Blume–Emery–Griffiths model on the square lattice, with J₁, K₁, h and D

The infinite square lattice consists of the integer points (x, y), with metric R² = x² + y². Each site has a spin S = 0 or ±1, and H = Σ J SᵢSⱼ + Σ K Sᵢ²Sⱼ² + Σ D Sᵢ² − Σ h Sᵢ, counting each pair once, with couplings labelled by symmetry class.

class | R² | example | pairs per site
1 | 1 | (0,0) to (1,0) | 2

Bound the ground-state energy per site, E₀, for (J₁, K₁, h, D) = (3, 3, 4, 2), (−3, 3, 1, 3), (−4, 2, 1, 3) and (3, 1, 1, −1).

With spatial averages M = ⟨S⟩, Q = ⟨S²⟩, C = ⟨SᵢSⱼ⟩ and X = ⟨Sᵢ²Sⱼ²⟩, the energy per site is E = 2J₁C₁ + 2K₁X₁ − hM + DQ. An inequality that holds in every state of a small cluster can be averaged over all the cluster's symmetry images. That makes it a linear constraint on these moments in any configuration, periodic or not. Below, a, b, c, … are the values on a cluster's sites, in order, and brackets give the classes of their pairs. Each step adds a constraint that the last optimum violates, and minimizes E again. The steps were picked from a wider search, with the final certificate known.

For (3, 3, 4, 2), E = −4M + 2Q + 6C₁ + 6X₁. Term by term, E ≥ −10 at the moments (M, Q, C₁, X₁) = (1, 0, −1, 0).
On the site a (0,0), the integer N = a has ⟨N⟩ = M and ⟨N²⟩ = Q, so N(N−1) ≥ 0 gives L₁ = −M + Q ≥ 0. It was −1 at the last optimum; now linear programming gives E ≥ −8 at (1, 1, −1, 0).
On (0,0), (1,0) [in class 1], (a+b)(a+b−1) ≥ 0 gives L₂ = −M + Q + C₁ ≥ 0. It was −1; now E ≥ −4 at (0, 1, −1, 0).
On the sites of L₂, ab + a²b² ≥ 0 in all 3² states, so L₃ = C₁ + X₁ ≥ 0. It was −1; now E ≥ −2 at (1, 1, 0, 0).
On the sites of L₂, (a+b−1)(a+b−2) ≥ 0 gives L₄ = 1 − 3M + Q + C₁ ≥ 0. It was −1; now E ≥ −1 at (1/2, 1/2, 0, 0).
The certificate is E + 1 = L₂ + 4L₃ + L₄ + 2X₁, in which no term is negative. From above, a search of periodic cells suggests S = +1 where x + y ≡ 0 mod 2; otherwise S = 0 (2-site √2×√2 cell). Per cell SᵢSⱼ sums to 0 over 4 pairs, which matches the optimum, so E₀ = −1.
Relative to the ordering energy (a uniformly random configuration’s energy minus this one’s), 4 + 1 = 5, the gap went 180%, 140%, 60%, 20%, 0, and dropping one constraint reopens it to 60% (L₃) or 20% (L₄). Dropping just L₂ costs nothing. For general couplings the multipliers are (3D − h)/2 on L₂, 2J₁ − D on L₃, (h − D)/2 on L₄ and 2K₁ + D − 2J₁ on X₁. Varying h alone, the proof holds for 2 ≤ h ≤ 6. Below 2 the structure is beaten by S = 0 everywhere, with moments (0, 0, 0, 0).

For (−3, 3, 1, 3), E = −M + 3Q − 6C₁ + 6X₁. With L₁ to L₄, E ≥ −6 at (0, 0, 1, 0).
On the sites of L₂, (a−b)(a−b−1) ≥ 0 gives L₅ = Q − C₁ ≥ 0. It was −1; now E ≥ −4 at (1, 1, 1, 0).
On the sites of L₂, −ab + a²b² ≥ 0 in all 3² states, so L₆ = −C₁ + X₁ ≥ 0. It was −1; now E ≥ 0 at (0, 0, 0, 0).
The certificate is E = L₁ + 2L₅ + 4L₆ + 2X₁. Take S = 0 everywhere. Per cell SᵢSⱼ sums to 0 over 2 pairs, which matches the optimum, so E₀ = 0.
Relative to the ordering energy, 14/3, the gap went 129%, 86%, 0, and dropping one constraint reopens it to 86% (L₆). Dropping just L₁ or L₅ costs nothing. As M = −L₁ + L₅ − L₆ + X₁, any configuration within ε of E₀ has −ε ≤ M ≤ (1/2)ε.

For (−4, 2, 1, 3), E = −M + 3Q − 8C₁ + 4X₁. With L₁ to L₆, E ≥ −2 at (1, 1, 1, 1).
The certificate is E + 2 = L₁ + 2L₅ + 4L₆ + 2(1 − C₁). Take S = +1 everywhere. Per cell SᵢSⱼ sums to 2 over 2 pairs, which matches the optimum, so E₀ = −2.
Relative to the ordering energy, 34/9 + 2 = 52/9, dropping one constraint reopens the gap to 35% (L₅) or 69% (L₆). Dropping just L₁ costs nothing. For general couplings the multipliers are h on L₁, D − h on L₅, 2K₁ on L₆ and h − 2J₁ − 2K₁ − D on (1 − C₁). Varying D alone, the proof holds for 1 ≤ D ≤ 5. Above 5 the structure is beaten by S = 0 everywhere, with moments (0, 0, 0, 0).

For (3, 1, 1, −1), E = −M − Q + 6C₁ + 2X₁. With L₁ to L₆, E ≥ −5 at (0, 1, −1, 1).
The certificate is E + 5 = L₂ + 2L₃ + 2(1 − Q) + 3(1 + C₁). Take S = −1 where x + y ≡ 0 mod 2; otherwise S = +1 (2-site √2×√2 cell). Per cell SᵢSⱼ sums to −4 over 4 pairs, which matches the optimum, so E₀ = −5.
Relative to the ordering energy, 2/9 + 5 = 47/9, dropping one constraint reopens the gap to 6.4% (L₂) or 38% (L₃). The simpler choice of S = 0 everywhere has moments (0, 0, 0, 0), so the certificate's nonzero terms are 1 − Q = 1 and 1 + C₁ = 1, and it lies 2·1 + 3·1 = 5 above the lower bound.

The searches whose results were kept took 0.1 s.